Ground-state energy in 16 dimensions of matter with the Gaussian core exp(−3r²)

Identical classical particles lie in 16 dimensions at mean density 1, with the pair energy v(r) = exp(−3r²). Bound e₀, the infimum of the energy per particle e over all periodic configurations, with any cell and any number of particles in it.

Bounds are rounded outwards (lower ones down, upper ones up). Gaps come from the printed bounds, and shares of the slack are rounded so that they add up.

Write v = s + w with s ≥ 0 and ŵ ≥ 0. This Gaussian has v̂(0) = (π/3)⁸ = 1.446, more than v(0) = 1, so take w = v and s = 0. Poisson summation gives
e = b + ½ Σ n s(r) + ½ Σ m ŵ(k),
where n is the mean number of partners at distance r, m ≥ 0 is the Bragg intensity at |k| > 0 (1 for each reciprocal vector of a lattice), and transforms use exp(−2πik·x). Both sums are nonnegative, as in Onsager's argument, so e₀ ≥ b = [ŵ(0) − w(0)]/2 ≈ (1.4462 − 1)/2, which rounds down to 0.22310.

Crystals, with the nonzero sum taken over all shells and its tail bounded:
crystal | first two r (n) | first two k (m) | ½ Σ m ŵ | e, at most
Barnes–Wall | 1.682 (4320), 2.06 (61440) | 1.682 (4320), 2.06 (61440) | 0.32592 | 0.5491
D₁₆⁺ | 1.414 (480), 2 (61920) | 1.414 (480), 2 (61920) | 0.5702 | 0.7933
D₁₆* | 1.044 (32), 1.477 (480) | 1.354 (480), 1.915 (29152) | 0.958305 | 1.1815
D₁₆ | 1.354 (480), 1.915 (29152) | 1.044 (32), 1.477 (480) | 1.01661 | 1.2398
ℤ¹⁶ | 1 (32), 1.414 (480) | 1 (32), 1.414 (480) | 1.560604 | 1.7838

The sums can't both be small. For any radial Schwartz function g, Σ n g(r) − Σ m ĝ(k) = ĝ(0) − g(0), so g ≤ s and ĝ ≥ −ŵ give Cohn and Kumar's bound e₀ ≥ b + [ĝ(0) − g(0)]/2. One shell, the same in r and k, satisfies this identity for every cubic in x = πr² times e⁻ˣ if x² − 15x + 45 = 0 and n = m = eˣ/((1/4)x − 1). The larger root is x = 10.85, so r = 1.8588 and n = 30199. A cubic can thus gain at most (30199/2)(0 + 1.674×10⁻⁵), which rounds up to 0.253. With x = πr² and y = πk², the transform takes x, x², x³ times e⁻ˣ to 8 − y, 72 − 18y + y², 720 − 270y + 30y² − y³ times e⁻ʸ. So
g = (−0.713 + 0.00161x + 0.0171x² − 0.00104x³) e⁻ˣ has
ĝ = (−0.21772 − 0.02861y − 0.0141y² + 0.00104y³) e⁻ʸ.
Interval arithmetic proves both inequalities for this pair, which gains 0.24764: e₀ ≥ 0.470.

Optimized polynomials, verified in the same way. Gaps are relative to the correlation energy, 0.1740, by which the upper bound undercuts the 0.7231 of uncorrelated particles. The shells (uncertified) are the first with a weight over 0.001 in the relaxed optimum, the cheapest n, m ≥ 0 that obey Poisson's formula to that degree. No configuration need have them.
degree | r (n) | k (m) | lower bound | gap | seconds
3 | 1.859 (3.02×10⁴) | 1.859 (3.02×10⁴) | 0.4759 | 42% | 0.04
7 | 1.778 (1.29×10⁴), 2.38 (1.07×10⁶) | 1.778 (1.29×10⁴), 2.38 (1.07×10⁶) | 0.5135 | 20% | 0.06
11 | 1.753 (9825), 2.288 (4.75×10⁵) | 1.753 (9825), 2.288 (4.75×10⁵) | 0.5238 | 15% | 0.07
19 | 1.741 (8620), 2.243 (3.16×10⁵) | 1.741 (8620), 2.243 (3.16×10⁵) | 0.5282 | 12% | 0.1
31 | 1.739 (8440), 2.235 (293025) | 1.739 (8440), 2.235 (293025) | 0.5286 | 12% | 0.2
So 0.5286 ≤ e₀ ≤ 0.5491.

On the Barnes–Wall crystal, the slack n (s − g)/2 or m (ŵ + ĝ)/2 of the last g is shared as 14.2% at r = 1.682, 25.4% at r = 2.06, 7.1% at r = 2.378, 15.8% at k = 1.682, 26.7% at k = 2.06, 7.3% at k = 2.378 and 3.5% farther out.